A one-dimensional cluster A₂BC with contact forces

The real line holds two bosons A of mass 1, one particle B of mass 5 and one particle C of mass 1. H = Σpᵢ²/2mᵢ + Σgᵢⱼδ(xᵢ − xⱼ) over six pairs (ħ = 1), where g(AA) = 1, g(AB) = −2, g(AC) = −1 and g(BC) = 1. Is A₂BC stable, and where is the bottom E of its spectrum?

Decimal bounds, including those on the margin of stability, are rounded outwards (lower ones down, upper ones up). Percentages come from the printed bounds.

A pair of reduced mass μ has the cusp exp(−κ|x|), with κ = −μg: κ(AA) = −1 × 1/2 = −1/2, κ(AB) = 2 × 5/6 = 5/3, κ(AC) = 1 × 1/2 = 1/2 and κ(BC) = −1 × 5/6 = −5/6. So AB is bound at −½ × 5/3 × 2 = −5/3 and AC is bound at −½ × 1/2 × 1 = −1/4.

Hall–Post: the internal kinetic energy is the sum of the pairs' relative ones with weights (mᵢ + mⱼ)/8, and each weight divides that pair's energy. Dropping the AA and BC repulsion leaves E ≥ −2 × (5/3)/(3/4) − 2 × (1/4)/(1/4) = −58/9 ≥ −6.4445.

Barta: E is at least the least Hψ/ψ of any positive ψ. The product ψ of the six cusps cancels every δ, and decays in each gap at the rate a = Σκ of the pairs spanning it. With vᵢ = −∂ᵢ ln ψ/mᵢ, the six orderings up to reflection have
ordering | a | v | Hψ/ψ = −Σ½mv² | probability
AABC | 5/3, 13/3, 1/6 | −5/3, −8/3, 5/6, 1/6 | −25/18 − 32/9 − 125/72 − 1/72 = −241/36 | 5/53
AACB | 5/3, 13/3, 5/2 | −5/3, −8/3, 11/6, 1/2 | −25/18 − 32/9 − 121/72 − 5/8 = −29/4 | 1/159
ABAC | 5/3, 5/6, 1/6 | −5/3, 1/6, 2/3, 1/6 | −25/18 − 5/72 − 2/9 − 1/72 = −61/36 | 26/53
ABCA | 5/3, 5/6, 5/3 | −5/3, 1/6, −5/6, 5/3 | −25/18 − 5/72 − 25/72 − 25/18 = −115/36 | 13/265
ACAB | 5/3, 5/6, 5/2 | −5/3, 5/6, −5/3, 1/2 | −25/18 − 25/72 − 25/18 − 5/8 = −15/4 | 26/795
BAAC | 5/2, 5/6, 1/6 | −1/2, 5/3, 2/3, 1/6 | −5/8 − 25/18 − 2/9 − 1/72 = −9/4 | 52/159
The least value, in AACB, proves E ≥ −29/4 = −7.2500. The probabilities go as 1/Πa, and averaging gives E ≤ −535/212 ≤ −2.5235.

The v need not be a gradient. Squaring ∂ᵢ + mᵢvᵢ proves E ≥ −max Σ½mv² whenever the separation speeds of two neighbours, before and after their exchange, add up to at least −2g: −2 for AA, 4 for AB, 2 for AC and −2 for BC. The optimum rounds to this, with v reversed and negated in mirror images.
ordering | v | Σ½mv²
AABC | −0.97, −1.97, 0.55, 0.18 | 3.18335
AACB | −0.66, −1.66, 1.75, 0.12 | 3.16285
ABAC | −1.83, −0.11, 1.37, 1.02 | 3.16335
ABCA | −1.76, 0.2, −0.8, 1.55 | 3.17005
ACAB | −1.56, −0.02, −1.43, 0.61 | 3.1697
BAAC | −0.66, 1.62, 0.62, 1.08 | 3.1766
In ABAC, for instance, AB has 1.72 + 2.28 = 4 with BAAC, BA has 1.48 + 2.52 = 4 with AABC and AC has −0.35 + 2.35 = 2 with ABCA. Hence E ≥ −3.18335.

For an upper bound, let the rate in a gap depend freely on the two groups that it separates: a = 1.7 for A–ABC, 3 for B–A₂C, 0.65 for C–A₂B, 3.8 for A₂–BC and 1.5 for AB–AC.
ordering | probability | v | Σ½mv² | contacts Σga
AABC | 0.1492 | −1.7, −2.1, 0.63, 0.65 | 4.854 | 1.7 − 7.6 + 0.65 = −5.25
AACB | 0.0323 | −1.7, −2.1, 0.8, 0.6 | 4.870 | 1.7 − 3.8 + 3 = 0.9
ABAC | 0.3779 | −1.7, 0.04, 0.85, 0.65 | 2.022 | −3.4 − 3 − 0.65 = −7.05
ABCA | 0.1445 | −1.7, 0.04, −0.2, 1.7 | 2.914 | −3.4 + 1.5 − 1.7 = −3.6
ACAB | 0.0819 | −1.7, 0.2, −1.5, 0.6 | 3.490 | −1.7 − 1.5 − 6 = −9.2
BAAC | 0.2142 | −0.6, 1.5, 0.85, 0.65 | 2.598 | −6 + 1.5 − 0.65 = −5.15
The unrounded entries give E ≤ −2.8864, and sums of 3, 8 and 24 such functions, with identical particles told apart and then symmetrized, give −2.9224, −2.9609 and −2.9803 (1.3 s).

Against E ≤ −2.9803, relative gaps are 116% for Hall–Post, 143% for Barta and 6.4% for the unrounded v, whose bound is −3.1716 (20 ms). Dropping the AA repulsion lowers that to −3.867. Dropping the BC repulsion lowers that to −3.638. Uncertified, the optimum's multipliers (and the trial state) give probability 0.273 (0.354) to ABAC, 0.223 (0.184) to AABC and 0.151 (0.183) to BAAC, the trial state's three likeliest orderings, while ⟨δ⟩ is 0.52 (0.61) for AA, 1.47 (1.47) for AB, 0.61 (0.53) for AC and 0.22 (0.37) for BC.

The same bound on the fragments gives thresholds of at least −2.7071 for C + A₂B, −23/12 for AB + AC, at least −1.8350 for A + ABC, at least −0.4445 for B + A₂C and 0 for A₂ + BC. So A₂BC is stable, by at least 0.2732, or about 9.2% of |E|.